Testing a trial state with one node for a sum of exponentials

(a) A particle in three dimensions has H = −∇² + V with V = −12e^(−r) − e^(−2r) (ħ²/2m = 1). E₀ < E₁ < … are its levels among s states. On u = rψ, with u(0) = 0, H acts as −u″ + Vu. Put z = 1 − e^(−r) ∈ (0, 1), so that z′ = 1 − z and V = −13 + 14z − z². The state u = (z − 1/2)φ with φ = z e^(−r) has as many nodes as the eigenfunction of E₁, and mean energy C. Prove or refute the claim E₁ ≤ C.
(b) As in (a), with V = −12e^(−r) − 2e^(−2r) (which becomes −14 + 16z − 2z²).

Bounds are rounded outwards (lower ones down, upper ones up), and C is rounded towards E₁. Gaps and percentages come from the rounded numbers as printed.

(a) The variational principle covers the trial state only if it is orthogonal to the exact lowest state. Here u′/φ = −1/(2z) + 3 − 3z. Averaging over the normalized φ², ⟨zⁿ⁺¹⟩/⟨zⁿ⟩ = (n + 3)/(n + 5), so ⟨1/z²⟩ = 6, ⟨1/z⟩ = 2, ⟨z⟩ = 3/5, ⟨z²⟩ = 2/5, ⟨z³⟩ = 2/7 and ⟨z⁴⟩ = 3/14. Then
  norm = ⟨1/4 − z + z²⟩ = 1/4 − 3/5 + 2/5 = 1/20
  kinetic = ⟨1/(4z²) − 3/z + 12 − 18z + 9z²⟩ = 3/2 − 6 + 12 − 54/5 + 18/5 = 3/10
  potential = ⟨−13/4 + 33z/2 − 109z²/4 + 15z³ − z⁴⟩ = −13/4 + 99/10 − 109/10 + 30/7 − 3/14 = −5/28
so C = (3/10 − 5/28)/(1/20) = 17/7 > 2.42.

Let ξ = P exp(−∫W dr) have one node. States that vanish at ξ's node form a subspace of codimension one, on which Barta's argument works on each side, so E₁ ≥ inf U with U = Hξ/ξ = V + W′ − W² + (2WP′ − P″)/P. W is chosen to cancel the pole, and primes mean d/dr. Take P = z − 2/3 and W = −131/(135z) − 4/15 + 11z/6. Then
  2WP′ − P″ = −262/(135z) + 65/27 + 16z/5 − 11z²/3 = (131/(45z) + 34/45 − 11z/3)(z − 2/3)
  V + W′ − W² = 524/(18225z²) − 3013/(2025z) − 31103/4050 + 1183z/90 − 157z²/36
  U = 524/(18225z²) + 2882/(2025z) − 28043/4050 + 853z/90 − 157z²/36
  z²(U + 11/30) = 524/18225 + 2882z/2025 − 13279z²/2025 + 853z³/90 − 157z⁴/36 = (z − 7/12)²[z(4741/1080 − 157z/36) + 523/16200] + (1 − z)(497/28800 − z/64) + 11/21600 ≥ 0
so E₁ ≥ −11/30 > −0.37.

A second Ritz value is always an upper bound. Take φ = z e^(−r/4) and the orthogonal χ = (z − 6/7)φ. Matrix elements are taken as (g, Hh) = ∫(g′h′ + Vgh). Averaging over the normalized φ², ⟨zⁿ⁺¹⟩/⟨zⁿ⟩ = 2(n + 3)/(2n + 7), so ⟨1/z²⟩ = 15/8, ⟨1/z⟩ = 5/4, ⟨z⟩ = 6/7, ⟨z²⟩ = 16/21, ⟨z³⟩ = 160/231 and ⟨z⁴⟩ = 640/1001. Then
  (φ, Hφ) = ⟨1/z² − 5/(2z) − 183/16 + 14z − z²⟩ = 15/8 − 25/8 − 183/16 + 12 − 16/21 = −487/336
  (φ, Hχ) = ⟨−6/(7z²) + 29/(7z) + 283/56 − 355z/16 + 104z²/7 − z³⟩ = −45/28 + 145/28 + 283/56 − 1065/56 + 1664/147 − 160/231 = 505/2156
  (χ, Hχ) = ⟨36/(49z²) − 258/(49z) + 733/196 + 75z/4 − 25615z²/784 + 110z³/7 − z⁴⟩ = 135/98 − 645/98 + 733/196 + 225/14 − 25615/1029 + 1600/147 − 640/1001 = −8037/196196
  ‖χ‖² = ⟨36/49 − 12z/7 + z²⟩ = 36/49 − 72/49 + 16/21 = 4/147
The Ritz values solve (E + 487/336)(E + 24111/16016) = 765075/379456, so E₀ ≤ −10141/6864 − √((673/24024)² + 765075/379456) < −2.89 and E₁ ≤ −10141/6864 + √((673/24024)² + 765075/379456) < −0.05. That is less than C, so the claim is true here.

So −0.37 ≤ E₁ ≤ −0.05, a gap of 11% of the spacing E₁ − E₀ (2.93). Numerically (uncertified) E₁ ≈ −0.253. On the same scale the lower bound misses it by 4.0%, and the upper by 6.9%.

(b) Here u′/φ = −1/(2z) + 3 − 3z. Averaging over the normalized φ², ⟨zⁿ⁺¹⟩/⟨zⁿ⟩ = (n + 3)/(n + 5), so ⟨1/z²⟩ = 6, ⟨1/z⟩ = 2, ⟨z⟩ = 3/5, ⟨z²⟩ = 2/5, ⟨z³⟩ = 2/7 and ⟨z⁴⟩ = 3/14. Then
  norm = ⟨1/4 − z + z²⟩ = 1/4 − 3/5 + 2/5 = 1/20
  kinetic = ⟨1/(4z²) − 3/z + 12 − 18z + 9z²⟩ = 3/2 − 6 + 12 − 54/5 + 18/5 = 3/10
  potential = ⟨−7/2 + 18z − 61z²/2 + 18z³ − 2z⁴⟩ = −7/2 + 54/5 − 61/5 + 36/7 − 3/7 = −13/70
so C = (3/10 − 13/70)/(1/20) = 16/7 > 2.28.

Take P = z − 2/3 and W = −1/z − 4/15 + 19z/10. Then
  2WP′ − P″ = −2/z + 37/15 + 10z/3 − 19z²/5 = (3/z + 4/5 − 19z/5)(z − 2/3)
  V + W′ − W² = −23/(15z) − 3767/450 + 2267z/150 − 561z²/100
  U = 22/(15z) − 3407/450 + 1697z/150 − 561z²/100
  z(U + 81/200) = 22/15 − 12899z/1800 + 1697z²/150 − 561z³/100 = (1 − z)[(561/100)(z − 1711/3366)² + 5341/403920] + 7/1800 ≥ 0
so E₁ ≥ −81/200 > −0.41.

Take φ = z e^(−r/4) and the orthogonal χ = (z − 6/7)φ. Averaging over the normalized φ², ⟨zⁿ⁺¹⟩/⟨zⁿ⟩ = 2(n + 3)/(2n + 7), so ⟨1/z²⟩ = 15/8, ⟨1/z⟩ = 5/4, ⟨z⟩ = 6/7, ⟨z²⟩ = 16/21, ⟨z³⟩ = 160/231 and ⟨z⁴⟩ = 640/1001. Then
  (φ, Hφ) = ⟨1/z² − 5/(2z) − 199/16 + 16z − 2z²⟩ = 15/8 − 25/8 − 199/16 + 96/7 − 32/21 = −503/336
  (φ, Hχ) = ⟨−6/(7z²) + 29/(7z) + 331/56 − 2789z/112 + 124z²/7 − 2z³⟩ = −45/28 + 145/28 + 331/56 − 8367/392 + 1984/147 − 320/231 = 537/2156
  (χ, Hχ) = ⟨36/(49z²) − 258/(49z) + 589/196 + 4299z/196 − 29663z²/784 + 136z³/7 − 2z⁴⟩ = 135/98 − 645/98 + 589/196 + 12897/686 − 29663/1029 + 21760/1617 − 1280/1001 = −9301/196196
  ‖χ‖² = ⟨36/49 − 12z/7 + z²⟩ = 36/49 − 72/49 + 16/21 = 4/147
The Ritz values solve (E + 503/336)(E + 27903/16016) = 865107/379456, so E₀ ≤ −11117/6864 − √((2945/24024)² + 865107/379456) < −3.13 and E₁ ≤ −11117/6864 + √((2945/24024)² + 865107/379456) < −0.10. That is less than C, so the claim is true here.

So −0.41 ≤ E₁ ≤ −0.10, a gap of 10% of the spacing E₁ − E₀ (3.11). Numerically (uncertified) E₁ ≈ −0.287. On the same scale the lower bound misses it by 4.0%, and the upper by 6.0%.